A one-dimensional cluster ABCD with contact forces

The real line holds one particle A of mass 3, one particle B of mass 1, one particle C of mass 1 and one particle D of mass 5. H = Σpᵢ²/2mᵢ + Σgᵢⱼδ(xᵢ − xⱼ) over six pairs (ħ = 1), where g(AB) = −3, g(AC) = 0, g(AD) = −1, g(BC) = −3, g(BD) = −2 and g(CD) = 1. Is ABCD stable, and where is the bottom E of its spectrum?

Decimal bounds, including those on the margin of stability, are rounded outwards (lower ones down, upper ones up). Percentages come from the printed bounds.

A pair of reduced mass μ has the cusp exp(−κ|x|), with κ = −μg: κ(AB) = 3 × 3/4 = 9/4, κ(AC) = 0 × 3/4 = 0, κ(AD) = 1 × 15/8 = 15/8, κ(BC) = 3 × 1/2 = 3/2, κ(BD) = 2 × 5/6 = 5/3 and κ(CD) = −1 × 5/6 = −5/6. So AB is bound at −½ × 9/4 × 3 = −27/8, AD is bound at −½ × 15/8 × 1 = −15/16, BC is bound at −½ × 3/2 × 3 = −9/4 and BD is bound at −½ × 5/3 × 2 = −5/3.

Hall–Post: the internal kinetic energy is the sum of the pairs' relative ones with weights (mᵢ + mⱼ)/10, and each weight divides that pair's energy. Dropping the CD repulsion leaves E ≥ −(27/8)/(2/5) − (15/16)/(4/5) − (9/4)/(1/5) − (5/3)/(3/5) = −13615/576 ≥ −23.6372.

Barta: E is at least the least Hψ/ψ of any positive ψ. The product ψ of the six cusps cancels every δ, and decays in each gap at the rate a = Σκ of the pairs spanning it. With vᵢ = −∂ᵢ ln ψ/mᵢ, the twelve orderings up to reflection have
ordering | a | v | Hψ/ψ = −Σ½mv² | probability, rounded to sum to 1
ABCD | 33/8, 121/24, 65/24 | −11/8, −11/12, 7/3, 13/24 | −1933/288 | 0.0256
ABDC | 33/8, 121/24, 2/3 | −11/8, −11/12, 7/8, 2/3 | −1553/288 | 0.1039
ACBD | 33/8, 115/24, 65/24 | −11/8, −2/3, 25/12, 13/24 | −1717/288 | 0.0269
ACDB | 33/8, 115/24, 65/12 | −11/8, −2/3, −1/8, 65/12 | −5117/288 | 0.0135
ADBC | 33/8, 37/12, 2/3 | −11/8, 5/24, 29/12, 2/3 | −1753/288 | 0.1699
ADCB | 33/8, 37/12, 65/12 | −11/8, 5/24, −7/3, 65/12 | −5857/288 | 0.0209
BACD | 65/12, 121/24, 65/24 | −65/12, 1/8, 7/3, 13/24 | −5227/288 | 0.0195
BADC | 65/12, 121/24, 2/3 | −65/12, 1/8, 7/8, 2/3 | −4847/288 | 0.0791
BCAD | 65/12, 37/12, 65/24 | −65/12, 7/3, 1/8, 13/24 | −5227/288 | 0.0319
BDAC | 65/12, 115/24, 2/3 | −65/12, 1/8, 11/8, 2/3 | −5117/288 | 0.0833
CABD | 2/3, 115/24, 65/24 | −2/3, −11/8, 25/12, 13/24 | −1717/288 | 0.1666
CBAD | 2/3, 37/12, 65/24 | −2/3, −29/12, 1/8, 13/24 | −1123/288 | 0.2589
The least value, in ADCB, proves E ≥ −5857/288 ≥ −20.3369. The probabilities go as 1/Πa, and averaging with their unrounded values gives E ≤ −8.3380.

The v need not be a gradient. Squaring ∂ᵢ + mᵢvᵢ proves E ≥ −max Σ½mv² whenever the separation speeds of two neighbours, before and after their exchange, add up to at least −2g: 6 for AB, 0 for AC, 2 for AD, 6 for BC, 4 for BD and −2 for CD. The optimum rounds to this, with v reversed and negated in mirror images.
ordering | v | Σ½mv²
ABCD | −1.94, −0.04, 2.76, 0.63 | 10.44725
ABDC | −2.12, −0.3, 1.08, 1.21 | 10.43465
ACBD | −1.78, −1.7, 1.5, 1.11 | 10.40285
ACDB | −0.93, −0.56, −0.17, 4.22 | 10.4306
ADBC | −1.54, −0.12, 2.5, 2.73 | 10.44485
ADCB | −0.95, 0.26, −2.13, 3.64 | 10.416
BACD | −3.98, 0.12, 2.12, 0.3 | 10.414
BADC | −4.21, −0.03, 0.74, 0.56 | 10.3892
BCAD | −3.99, 1.78, −0.22, 0.57 | 10.4291
BDAC | −4.01, −0.06, 1.17, 0.8 | 10.4224
CABD | −1.71, −1.79, 1.14, 1.19 | 10.45825
CBAD | −2.95, −2.72, 0.35, 0.93 | 10.39645
In BADC, for instance, BA has 4.18 + 1.82 = 6 with ABDC, AD has 0.77 + 1.23 = 2 with BDAC and DC has −0.18 − 1.82 = −2 with BACD. Hence E ≥ −10.45825.

For an upper bound, let the rate in a gap depend freely on the two groups that it separates: a = 4.8 for A–BCD, 4.6 for B–ACD, 1.6 for C–ABD, 3.9 for D–ABC, 5.4 for AB–CD, 5.5 for AC–BD and 4 for AD–BC.
ordering | probability, rounded to sum to 1 | v | Σ½mv² | contacts Σga
ABCD | 0.0414 | −1.6, −0.6, 1.5, 0.78 | 6.666 | −14.4 − 16.2 + 3.9 = −26.7
ABDC | 0.1008 | −1.6, −0.6, 0.76, 1.6 | 6.744 | −14.4 − 10.8 + 1.6 = −23.6
ACBD | 0.0406 | −1.6, −0.7, 1.6, 0.78 | 6.886 | −16.5 − 7.8 = −24.3
ACDB | 0.0344 | −1.6, −0.7, 0.18, 4.6 | 14.75 | 5.5 − 9.2 = −3.7
ADBC | 0.1361 | −1.6, 0.16, 2.4, 1.6 | 8.064 | −4.8 − 8 − 4.8 = −17.6
ADCB | 0.0474 | −1.6, 0.16, −0.6, 4.6 | 14.66 | −4.8 + 4 − 13.8 = −14.6
BACD | 0.0432 | −4.6, −4/15, 1.5, 0.78 | 13.33 | −13.8 + 3.9 = −9.9
BADC | 0.1052 | −4.6, −4/15, 0.76, 1.6 | 13.41 | −13.8 − 5.4 + 1.6 = −17.6
BCAD | 0.0583 | −4.6, 0.6, 1/30, 0.78 | 12.28 | −13.8 − 3.9 = −17.7
BDAC | 0.1033 | −4.6, −0.18, 1.3, 1.6 | 14.48 | −9.2 − 5.5 = −14.7
CABD | 0.1218 | −1.6, −1.3, 1.6, 0.78 | 6.616 | −16.5 − 7.8 = −24.3
CBAD | 0.1675 | −1.6, −2.4, 1/30, 0.78 | 5.683 | −4.8 − 12 − 3.9 = −20.7
The unrounded entries give E ≤ −9.4518, and sums of 3, 8 and 24 such functions give −9.5232, −9.6616 and −9.7185 (1.3 s).

Against E ≤ −9.7185, relative gaps are 143% for Hall–Post, 109% for Barta and 7.2% for the unrounded v, whose bound is −10.4221 (20 ms). Dropping the CD repulsion lowers that to −11.330. Uncertified, the optimum's multipliers (and the trial state) give probability 0.113 (0.147) to CBAD, 0.114 (0.131) to ADBC and 0.135 (0.121) to BADC, the trial state's three likeliest orderings, while ⟨δ⟩ is 2.83 (2.74) for AB, 0.90 (1.12) for AC, 2.69 (2.86) for AD, 1.70 (1.47) for BC, 2.59 (2.42) for BD and 0.63 (0.93) for CD.

The same bound on the fragments gives thresholds of at least −8.1356 for C + ABD, at least −6.2611 for D + ABC, at least −3.8944 for A + BCD, −27/8 for AB + CD, −51/16 for AD + BC, −5/3 for AC + BD and at least −0.9376 for B + ACD. So ABCD is stable, by at least 1.5829, or about 16% of |E|.